Bounds on the magnetization of the Kondo lattice model on the chain of linked triangles at n = 2/3

Spin-½ electrons move on an infinite one-dimensional lattice with sites A, B and C in each cell. Each site i also has a localized spin ½, labelled i′. Each cell's bonds, with the far end's cell offset in brackets, are of three types:
  α (in triangles): A–B, B–C
  β (in triangles): A–C
  γ (links): C–A(1)
Coordination numbers are 3 for A and C, and 2 for B.

  H = −Σ_bonds t T_ij + Σ_sites J_K S_i·S_i′,

with T_ij = Σ_σ (c†_iσ c_jσ + h.c.), n_i = n_i↑ + n_i↓ and S_i the spin at i. Here t = 1 and J_K = 6. There are n = 2/3 electrons per site, or 2 per cell. Let m be twice the total Sᶻ per site, and e(m) the lowest energy per site at that m. How large can m be in a ground state, with and without a field term −b m?

Bounds are rounded outwards (lower ones down, upper ones up), the lines' intercepts down and trial values Φ up. Percentages come from the printed numbers, and the percentage of saturation is rounded up.

Lower bounds come from Anderson's argument. In a symmetry-averaged state equivalent terms have equal means, so one cell of H − μ Σ n_i − 2bSᶻ has the same mean as any cluster operator h with the same total coefficient for each type of term. That mean is at least the lowest level of h over all particle numbers, or the sum of these if several clusters share h. The equivalent sites are A ~ C. The coefficients are optimized on the sites A0 B0 C0 (I) and B0 C0 A1 (II), and then on C0 A1 B1 C1 A2, there with T_ij and S_i·S_j allowed on further pairs, in 4 s a point. Sites are named by position, so B1 is site B of cell 1. Upper bounds are from matrix-product states of bond dimension up to 56. The gap between the two is given relative to the energy 0.418 that the lowest trial state gains over uncorrelated sites, filled at random so as to minimize just the on-site terms. These have energy −3.000.

At m = 1/3, with sites numbered from 1 as listed, the coefficients on three sites, at μ = −3.01 and b = 0.91, round to
  h on I = −1.84(T_12 + T_23)/2 − T_13 + 7.66(S_1·S_1′ + S_3·S_3′)/2 + 6 S_2·S_2′ + 4.02(n_1 + n_3)/2 + 2.99 n_2 − 1.07(Sᶻ_1 + Sᶻ_3)/2 − 1.33(Sᶻ_1′ + Sᶻ_3′)/2 − 1.83 Sᶻ_2 − 1.82 Sᶻ_2′.
  h on II = −0.16 T_12 − T_23 + 2.65 S_2·S_2′ + 1.69 S_3·S_3′ + 1.25 n_2 + 0.75 n_3 + 0.02 n_1 − 1.42 Sᶻ_2 − 1.15 Sᶻ_3 − 1.37 Sᶻ_2′ − 0.94 Sᶻ_3′ + 0.01 Sᶻ_1.
With 0, 1, 2, … electrons the lowest levels are about −1.58, −3.40, −3.664, −3.652, 0.35, 5.56, 12.44 on I; −1.16, −1.926, −1.920, −1.911, −1.58, −0.08, 2.88 on II. The proved minima give e ≥ [−3.6640 − 1.9259 − 3.01 × 2 + 0.91]/3 ≥ −3.567. A separate certificate, not shown, has less rounded coefficients, and its own minima over all particle numbers give −3.565.

At m = 13/9, the coefficients on three sites, at μ = −1.49 and b = 3.83, round to
  h on I = −1.82(T_12 + T_23)/2 − T_13 + 3.46(S_1·S_1′ + S_3·S_3′)/2 + 6 S_2·S_2′ + 1.09(n_1 + n_3)/2 + 1.4 n_2 − 7.9(Sᶻ_1 + Sᶻ_3)/2 − 5(Sᶻ_1′ + Sᶻ_3′)/2 − 7.45 Sᶻ_2 − 7.66 Sᶻ_2′.
  h on II = −0.18 T_12 − T_23 + 4.74 S_2·S_2′ + 3.8 S_3·S_3′ + 1.01 n_2 + 0.88 n_3 + 0.09 n_1 − 4.11 Sᶻ_2 − 3.31 Sᶻ_3 − 5.73 Sᶻ_2′ − 4.59 Sᶻ_3′ − 0.21 Sᶻ_1.
The levels are about −6.33, −9.155, −9.153, −9.150, −8.60, −5.51, −1.35 on I; −5.16, −6.022, −6.031, −6.009, −5.74, −3.95, −1.20 on II. The proved minima give e ≥ [−9.1555 − 6.0312 − 1.49 × 2 + 3.83 × 13/3]/3 ≥ −0.524. A separate certificate with less rounded coefficients gives −0.522.

The table's other lower bounds, including all those on 5 sites, come from separate certificates that are not shown. Unless stated otherwise, what follows uses the better lower bound in each row. Full polarization is m = 5/3. Each certificate holds at every m, as a line of slope b below e(m).
m | lower bound, 3 sites | lower bound, 5 sites | upper bound | gap | the better bound's line
0 | −3.572 | −3.445 | −3.418 | 6.5% | −3.445
1/3 | −3.565 | −3.443 | −3.418 | 6.0% | −3.644 + 0.601m
2/3 | −2.894 | −2.733 | −2.671 | 15% | −4.198 + 2.197m
1 | −2.216 | −1.945 | −1.907 | 9.1% | −4.619 + 2.674m
4/3 | −0.947 | −0.840 | −0.774 | 16% | −5.751 + 3.683m
13/9 | −0.522 | −0.431 | −0.376 | 13% | −5.759 + 3.688m
5/3 | 0.333 | 0.420 | 0.437 | 4.1% | –
At full polarization any large enough b will do, so no line is listed.

Without a field, no line may lie above a trial energy at the ground state's m. Here the state with m = 0 reaches −3.418, so m ≤ (−3.418 + 4.198)/2.197 ≤ 0.36. That is 22% of saturation at most. By convexity and spin reversal e(0) is the minimum, so full polarization costs at least 0.420 + 3.418 = 3.838 and at most 0.437 + 3.445 = 3.882 per site. To beat the state with m = 4/3, saturation needs b ≥ (0.420 + 0.774)/(1/3) ≥ 3.582.

In a field, m minimizes e − bm. A line a + sm and a trial value Φ of e − bm then require a + (s − b)m ≤ Φ.
  At b = 0.7 the state with m = 1/3 reaches −3.651, so m ≥ (−3.651 + 3.445)/(0 − 0.7) ≥ 0.29 and m ≤ (−3.651 + 4.198)/(2.197 − 0.7) ≤ 0.37.
  At b = 1.5 the state with m = 1/3 reaches −3.918, so m ≥ (−3.918 + 3.445)/(0 − 1.5) ≥ 0.31 and m ≤ (−3.918 + 4.198)/(2.197 − 1.5) ≤ 0.41.
  At b = 2.2 the state with m = 1/3 reaches −4.151, so m ≥ (−4.151 + 3.445)/(0 − 2.2) ≥ 0.32 and m ≤ (−4.151 + 4.619)/(2.674 − 2.2) ≤ 0.99.
  At b = 3 the state with m = 1 reaches −4.907, so m ≥ (−4.907 + 4.619)/(2.674 − 3) ≥ 0.88 and m ≤ (−4.907 + 5.751)/(3.683 − 3) ≤ 1.24.

Convexity also brackets the field that holds a given m between chords (lower limits under 0.01 are left out):
  m = 1/3: b ≤ (−1.907 + 3.443)/(2/3) ≤ 2.31
  m = 2/3: b ≥ (−2.733 + 3.418)/(1/3) ≥ 2.05 and b ≤ (−1.907 + 2.733)/(1/3) ≤ 2.48
  m = 1: b ≥ (−1.945 + 3.418)/(2/3) ≥ 2.20 and b ≤ (−0.774 + 1.945)/(1/3) ≤ 3.52
  m = 4/3: b ≥ (−0.840 + 1.907)/(1/3) ≥ 3.20 and b ≤ (0.437 + 0.840)/(1/3) ≤ 3.84
  m = 13/9: b ≥ (−0.431 + 1.907)/(4/9) ≥ 3.32 and b ≤ (0.437 + 0.431)/(2/9) ≤ 3.91